A two-electron quantum dot, between two solvable couplings

Two electrons in ℝ² have H = ½(p₁² + p₂² + r₁² + r₂²) + V in oscillator units, with V = 4/r at distance r. In effective atomic units that is ω = 1/16. E is the lowest level with relative angular momentum 0 (a singlet) and an unexcited centre of mass.

Bounds are rounded outwards (lower ones down, upper ones up), and λ's fraction of the way between the solvable couplings is rounded down. Relative errors come from the printed numbers.

Write the state as f(r) times the free exp(−r²/4). On f, H = 2 + K + V, and means ⟨…⟩ have the weight r exp(−r²/2). Here Krᵏ = k rᵏ − k² rᵏ⁻². With V = λ/r and ε = E − 2, f = Σcₖrᵏ needs k²cₖ = λcₖ₋₁ + (k − 2 − ε)cₖ₋₂, with c₀ = 1.

To end at degree 2 the series needs ε = 2, and then c₁ = λ, c₂ = −1/2 + (1/4)λ² and c₃ = −(1/6)λ + (1/36)λ³. The largest zero of c₃, λ² = 6, λ ≈ 2.44949, gives the nodeless ground state f ≈ 1 + 2.449r + r².

To end at degree 3 the series needs ε = 3, and then c₁ = λ, c₂ = −3/4 + (1/4)λ², c₃ = −(11/36)λ + (1/36)λ³ and c₄ = 3/64 − (5/144)λ² + (1/576)λ⁴. The largest zero of c₄, λ² = 10 + √73, λ ≈ 4.30627, gives likewise f ≈ 1 + 4.306r + 3.886r² + 0.9024r³.

ε(λ) is concave, being a minimum of linear functions, and λ = 4 lies at least 0.83505 of the way from 2.44949 to 4.30627, so ε ≥ 2 + 0.83505 ≥ 2.835. The two exact states, used as trial states, give the tangents 2 + 1.55051 × 0.60002 ≤ 2.9304 and 3 − 0.30627 × 0.49152 ≤ 2.8495, whose slopes are their means of 1/r. The chord can be rescaled. Give the first problem 0.17 of the relative kinetic energy and 0.148 of the trap, and the second the rest. They use 2.44949(0.17³ × 0.148)^¼ + 4.30627(0.83³ × 0.852)^¼ ≈ 3.9999 of λ, so ε ≥ 3√(0.17 × 0.148) + 4√(0.83 × 0.852) − 1 ≥ 2.8395.

At λ = 4 itself, take ε = 2.805, the best from a scan, and stop at degree 3, working with exact coefficients and rounding only for display:
f ≈ 1 + 4r + 3.29875r² + 0.66389r³
(K + V − 2.805)f ≈ 6.181×10⁻⁵r² + 0.1295r³.
Both are positive, so Barta gives ε ≥ 2.805.

⟨Krᵏ⟩ = 0 and ⟨r⟩ = μ = √(π/2) ≈ 1.253314 give ⟨r²⟩ = 2, ⟨r³⟩ = 3μ, ⟨r⁴⟩ = 8, ⟨r⁵⟩ = 15μ and ⟨r⁶⟩ = 48. So Barta's unrounded f has ⟨f²⟩ ≈ 393.48, mean 2.805 + 0.0426621 and variance 0.0002252. The series ends at degree 4 with one change of sign at λ ≈ 2.787, where the second level is therefore at least 4, and it rises with λ, so Temple subtracts 0.0002252/(4 − 2.8476621).

Against the estimate ε ≈ 2.84754000 from 14 powers:
method | ε | relative error
chord | ≥ 2.835 | 0.44%
rescaled chord | ≥ 2.8395 | 0.28%
series of degree 3 | ≥ 2.805 | 1.5%
Temple | ≥ 2.847466 | 0.0026%
better tangent | ≤ 2.8495 | 0.069%
mean of Barta's f | ≤ 2.84767 | 0.0046%
Hence 4.847466 ≤ E ≤ 4.84767.